A sum of squares for a compass model on an infinite comb

Each site has a spin ½ with Pauli matrices X, Y, Z, and a string is a product of these. H is the sum of h over all shifts of the site numbers by multiples of 2. Enclose the ground-state energy per cell, e₀, for
  (a) h = Z₁Z₂ + X₁X₃
  (b) h = 2Z₁Z₂ + X₁X₃
  (c) h = −X₁X₂ − 3Z₁Z₃

Bounds are rounded outwards (lower ones down, upper ones up). Unless stated otherwise, percentages come from the rounded numbers as printed.

(a) Giving each term its own lowest eigenvalue, e₀ ≥ −2. The aim is to write the energy as a constant plus squares A†A, whose means cannot be negative. H is unchanged by shifts. Average the ground state over them, and write ≃ between operators that then have equal means. In A†A, two strings with real coefficients leave a cross term only if they commute, and a relative factor i reverses that. Take
  A₁ = 2 + 3Z₃Z₄ + iY₁Z₂X₃ + 2iY₃Z₄X₅
    A₁†A₁ = 18 + 12Z₃Z₄ − 6Y₁Z₂Y₃Z₄ + 12X₃X₅ ≃ 18 + 12Z₁Z₂ − 6Y₁Z₂Y₃Z₄ + 12X₁X₃
  A₂ = 2X₁ + 2X₃ − iY₁Z₂ − iY₃Z₄
    A₂†A₂ = 10 + 8X₁X₃ + 4Z₁Z₂ + 4Z₃Z₄ + 2Y₁Z₂Y₃Z₄ ≃ 10 + 8X₁X₃ + 8Z₁Z₂ + 2Y₁Z₂Y₃Z₄
Let W = A₁†A₁ + 3A₂†A₂, and compare it with the energy term by term:
operator | coefficient in W | in 36h
Z₁Z₂ | 12 + 3·8 = 36 | 36
X₁X₃ | 12 + 3·8 = 36 | 36
Y₁Z₂Y₃Z₄ | −6 + 3·2 = 0 | 0
1 | 18 + 3·10 = 48 | 0
So 36h ≃ W − 48. As ⟨W⟩ ≥ 0, e₀ ≥ −4/3 ≥ −1.3334.

For an upper bound, take these blocks side by side (unnormalized, with Z = 1 on ↑), repeated every four sites:
  3|↑↑↑⟩ + 4|↑↑↓⟩ − 6|↑↓↑⟩ − 2|↑↓↓⟩ + 2|↓↑↑⟩ + 2|↓↑↓⟩ − 3|↓↓↑⟩ − |↓↓↓⟩ on sites 3, 5 and 6, with ⟨X₃⟩ = 68/83, ⟨Z₃⟩ = 47/83, ⟨X₅⟩ = −68/83, ⟨X₃X₅⟩ = −58/83, ⟨Z₅Z₆⟩ = −47/83
  |↓⟩ on site 4, with ⟨Z₄⟩ = −1
A term's mean is the product of its parts' means in the blocks. The terms of h and of its shift by 2 give e₀ ≤ [−47/83 + (−68/83)·(68/83) + (47/83)·(−1) − 58/83]/2 = −8620/6889 ≤ −1.2512.

Hence −1.3334 ≤ e₀ ≤ −1.2512, a gap of 6.6% of the trial energy's depth below the spectrum's mean (at 0). A ring of 12 sites gives −1.288 (uncertified). Of the unrounded lower bound's slack in that ring, in shares rounded to add up, the squares in turn hold 69%, 31%.

(b) Term by term, e₀ ≥ −3. Average as before. Take
  A₁ = 6 + 5Z₁Z₂ + 2X₁X₃ − X₁X₅
    A₁² = 66 + 60Z₁Z₂ + 24X₁X₃ − 12X₁X₅ − 4X₃X₅ ≃ 66 + 60Z₁Z₂ + 20X₁X₃ − 12X₁X₅
  A₂ = 2X₁ + 10X₃ + 3X₅ − 9iY₃Z₄
    A₂†A₂ = 194 + 40X₁X₃ + 12X₁X₅ + 60X₃X₅ + 180Z₃Z₄ ≃ 194 + 100X₁X₃ + 12X₁X₅ + 180Z₁Z₂
Let W = A₁² + A₂†A₂:
operator | in W | in 120h
Z₁Z₂ | 60 + 180 = 240 | 240
X₁X₃ | 20 + 100 = 120 | 120
X₁X₅ | −12 + 12 = 0 | 0
1 | 66 + 194 = 260 | 0
So 120h ≃ W − 260. Thus e₀ ≥ −13/6 ≥ −2.1667.

For an upper bound, start from the uniform mixture with Z₁Z₂ = Z₃Z₄ = −1, repeated every four sites. With c = cos θ and s = sin θ, U = exp(iθG/2) has U†PU = cP + i·sPG if P anticommutes with G. Apply U, with all its repeats, in turn for
  G = Y₃Z₄X₅, c₁ = 40/41, s₁ = −9/41
  G = X₁Y₃Z₄, c₂ = 40/41, s₂ = −9/41
Only products of the fixed strings have nonzero means in the starting state, so ⟨Z₁Z₂⟩ = ⟨Z₃Z₄⟩ = −c₁c₂ = −1600/1681, ⟨X₁X₃⟩ = c₁s₂ = −360/1681, ⟨X₃X₅⟩ = s₁c₂ = −360/1681. The terms of h and of its shift by 2 give e₀ ≤ [2·(−1600/1681) − 360/1681 + 2·(−1600/1681) − 360/1681]/2 = −3560/1681 ≤ −2.1177.

Hence −2.1667 ≤ e₀ ≤ −2.1177, a gap of 2.3% of the trial energy's depth below the spectrum's mean (at 0). A ring of 12 sites gives −2.128. The squares hold 74%, 26%.

(c) Term by term, e₀ ≥ −4. Average as before. Take
  A₁ = X₁X₂ − 5Z₃Z₅ + iY₃X₄Z₅ + 5Z₁Z₅
    A₁†A₁ = 52 − 10X₁X₂Z₃Z₅ − 10X₃X₄ − 50Z₁Z₃ ≃ 52 − 10X₁X₂Z₃Z₅ − 10X₁X₂ − 50Z₁Z₃
  A₂ = 6 − 5X₁X₂ − 5Z₃Z₅ − 5iY₁X₂Z₃ + iY₃X₄Z₅
    A₂†A₂ = 112 − 60X₁X₂ − 60Z₃Z₅ + 50X₁X₂Z₃Z₅ − 50Z₁Z₃ − 10X₃X₄ ≃ 112 − 70X₁X₂ − 110Z₁Z₃ + 50X₁X₂Z₃Z₅
Let W = 5A₁†A₁ + A₂†A₂:
operator | in W | in 120h
X₁X₂ | 5·(−10) − 70 = −120 | −120
Z₁Z₃ | 5·(−50) − 110 = −360 | −360
X₁X₂Z₃Z₅ | 5·(−10) + 50 = 0 | 0
1 | 5·52 + 112 = 372 | 0
So 120h ≃ W − 372. Thus e₀ ≥ −31/10 = −3.1.

For an upper bound, start from the uniform mixture with Z₁Z₃ = Z₃Z₅ = 1, repeated every four sites. Apply U, with all its repeats, in turn for
  G = Y₃X₄Z₅, c₁ = 40/41, s₁ = −9/41
  G = Z₃Y₅X₆, c₂ = 40/41, s₂ = −9/41
Then ⟨X₁X₂⟩ = −c₁s₂ = 360/1681, ⟨Z₁Z₃⟩ = ⟨Z₃Z₅⟩ = c₁c₂ = 1600/1681, ⟨X₃X₄⟩ = −s₁c₂ = 360/1681. The terms of h and of its shift by 2 give e₀ ≤ [−360/1681 − 3·(1600/1681) − 360/1681 − 3·(1600/1681)]/2 = −5160/1681 ≤ −3.0696.

Hence −3.1 ≤ e₀ ≤ −3.0696, a gap of 0.99% of the trial energy's depth below the spectrum's mean (at 0). A ring of 12 sites gives −3.084. The squares hold 28%, 72%.